Casimir inequalities for a spin-½ Heisenberg strip with four sites, one square and two pendant spins per cell

Each cell n ∈ ℤ has spins aₙ, bₙ, cₙ and dₙ of length ½ (ħ = 1), and

H = Σₙ [2 (aₙ·bₙ + cₙ·dₙ + bₙ·cₙ) + bₙ·bₙ₊₁ + cₙ·cₙ₊₁].

Bound the ground-state energy per cell, e, in exact rationals by adding angular momenta.

Bounds and percentage ranges are rounded outwards (lower ends down, upper ends up). The gap and percentages come from the printed bounds.

Averaged over n, let x = ⟨aₙ·bₙ + cₙ·dₙ⟩/2, y = ⟨bₙ·cₙ⟩ and z = ⟨bₙ·bₙ₊₁ + cₙ·cₙ₊₁⟩/2, so that e = 4x + 2y + 2z. A block here is two groups of spins, with one coupling inside each and one between them. The pairs in a group of total length A add up to [A(A + 1) − Σs(s + 1)]/2, and groups of lengths A ≥ B have a scalar product in [−B(A + 1), AB]. A block's lowest level, averaged over its images under the lattice's symmetries, is a linear inequality on the means, and a linear program combines these.

Single bonds give x ≥ −3/4, y ≥ −3/4 and z ≥ −3/4, so e ≥ −3 − 3/2 − 3/2 = −6.

Blocks of three spins:
- b₁·(a₁ + c₁) ≥ −½×(1 + 1), so x + y ≥ −1 (the last optimum had −3/2).
- b₂·(b₁ + a₂) ≥ −½×(1 + 1), so x + z ≥ −1 (was −3/2).
Then e = 2(x + y) + 2(x + z) ≥ −2 − 2 = −4. An optimal point is x = −1/2, y = −1/2, z = −1/2. Such blocks of four, five or six gain nothing in x, y and z alone.

All two-group blocks of up to six among nine consecutive spins (ordered a₁, b₁, c₁, d₁, a₂, …), with 16 unknowns, stay at −4.

From above, take products of blocks in which two groups at full length are coupled to their least total spin. The projection theorem gives the moments, and a bond between blocks has their product. Periods of 1 and 2 cells were searched.
- Single spins, repeated every two cells: point a₁, c₁, b₂, d₂ up and b₁, d₁, a₂, c₂ down. Then x = −1/4, y = −1/4 and z = −1/4, so e ≤ −2.
- Pairs, repeated every cell: couple a₁ with b₁ to a singlet, so that ⟨a₁·b₁⟩ = −3/4; likewise c₁ with d₁. Then x = −3/4, y = 0 and z = 0, so e ≤ −3.
- Up to five spins: nothing lower was found.

Numerically, locally translation-invariant density matrices on 11 spins certify e ≥ −3.359 (0.8 s for the best cluster tried), and a matrix-product state of bond dimension 32 certifies e ≤ −3.341 (0.8 s). The gap between the rational bounds −4 and −3 is 1.00, about 30% of |e| ≈ 3.341. By the numerical bounds, the rational lower bound's own error is 64 to 66% of that gap.

The matrix-product state has x = −0.653, y = −0.251 and z = −0.113 (uncertified). Its excess over −4 is the sum of each inequality's slack times its multiplier:

inequality | slack | multiplier | product
x + y ≥ −1 | 0.096 | 2 | 0.192
x + z ≥ −1 | 0.234 | 2 | 0.468

These products, from the rounded means, add up to 0.660.

With coupling J on the z bonds, e = 4x + 2y + 2Jz. Other blocks then matter too:
- b₁·(a₁ + c₁ + b₂) ≥ −½×(3/2 + 1), so x + y + z ≥ −5/4.
- b₂·(b₁ + a₂ + b₃) ≥ −½×(3/2 + 1), so x + 2z ≥ −5/4.
- b₂·(b₁ + a₂ + c₂ + b₃) ≥ −½×(2 + 1), so x + y + 2z ≥ −3/2.
- b₂·(b₁ + b₃) ≥ −½×(1 + 1), so z ≥ −1/2.

J | optimal x, y, z | e ≥
0 to 4 | −3/4, −1/4, −1/4 | −7/2 − (1/2)J
4 to 8 | −1/4, −1/4, −1/2 | −3/2 − J